Two coupled potential curves

(a) A particle on the line with two internal states has H = −d²/dx² + [[V₁, C], [C, V₂]] (ħ²/2m = 1), with V₁ = x² + 2x, V₂ = 9x² and C = 5x. Enclose its lowest energy E₀.
(b) As in (a), with V₂ = 9x² + 2.

Bounds are rounded outwards (lower ones down, upper ones up). Gaps and percentages come from the rounded numbers as printed.

(a) Each channel obeys −d²/dx² ≥ W′ − W² with a W of its own. So with Uᵢ = Vᵢ + Wᵢ′ − Wᵢ², H ≥ E if U₁ > E and (U₁ − E)(U₂ − E) ≥ C² everywhere.

Take W₁ = W₂ = 3x/4 + 1, and E = −5/2. Then
  U₁ − E = 7x²/16 + x/2 + 9/4 = (7/16)(x + 4/7)² + 59/28
  U₂ − E = 135x²/16 − 3x/2 + 9/4
  (U₁ − E)(U₂ − E) − C² = 945x⁴/256 + 57x³/16 − 185x²/32 − 9x/4 + 81/16 = (945/256)(x² + 152x/315 − 1)² + (49/156)(x + 117/56)² + 24923x²/58240
so E₀ ≥ −5/2 = −2.5.

Upper bound. Put exp(−a(x − bᵢ)²/2) in channel i, with overlap exp(−a(b₁ − b₂)²/4). For a = 4/3, b₁ = −4/3 and b₂ = −1, the channels' energies are 2/3 + 3/8 − 8/9 = 11/72 and 2/3 + 27/8 + 9 = 313/24, and their coupling is −35e^(−1/27)/6. So E₀ ≤ 475/72 − √((58/9)² + 1225e^(−2/27)/36) < −1.954.

So −2.500 ≤ E₀ ≤ −1.954, a gap of 45% of the height above the lower adiabatic curve's minimum (1.22). Numerically (uncertified) E₀ ≈ −1.9892. On the same scale the lower bound misses it by 42%, and the upper by 2.9%.

(b) Take W₁ = W₂ = 3x/4 + 1, and E = −7/3. Then
  U₁ − E = 7x²/16 + x/2 + 25/12 = (7/16)(x + 4/7)² + 163/84
  U₂ − E = 135x²/16 − 3x/2 + 49/12
  (U₁ − E)(U₂ − E) − C² = 945x⁴/256 + 57x³/16 − 613x²/96 − 13x/12 + 1225/144 = (945/256)(x² + 152x/315 − 4/3)² + (121/70)(x + 35/33)² + 731x²/840
so E₀ ≥ −7/3 > −2.334.

For a = 5/4, b₁ = −3/2 and b₂ = −5/4, the channels' energies are 5/8 + 2/5 − 3/4 = 11/40 and 5/8 + 18/5 + 257/16 = 1623/80, and their coupling is −55e^(−5/256)/8. So E₀ ≤ 329/32 − √((1601/160)² + 3025e^(−5/128)/64) < −1.784.

So −2.334 ≤ E₀ ≤ −1.784, a gap of 46% of the height above the lower adiabatic curve's minimum (1.20). Numerically (uncertified) E₀ ≈ −1.8019. On the same scale the lower bound misses it by 44%, and the upper by 1.5%.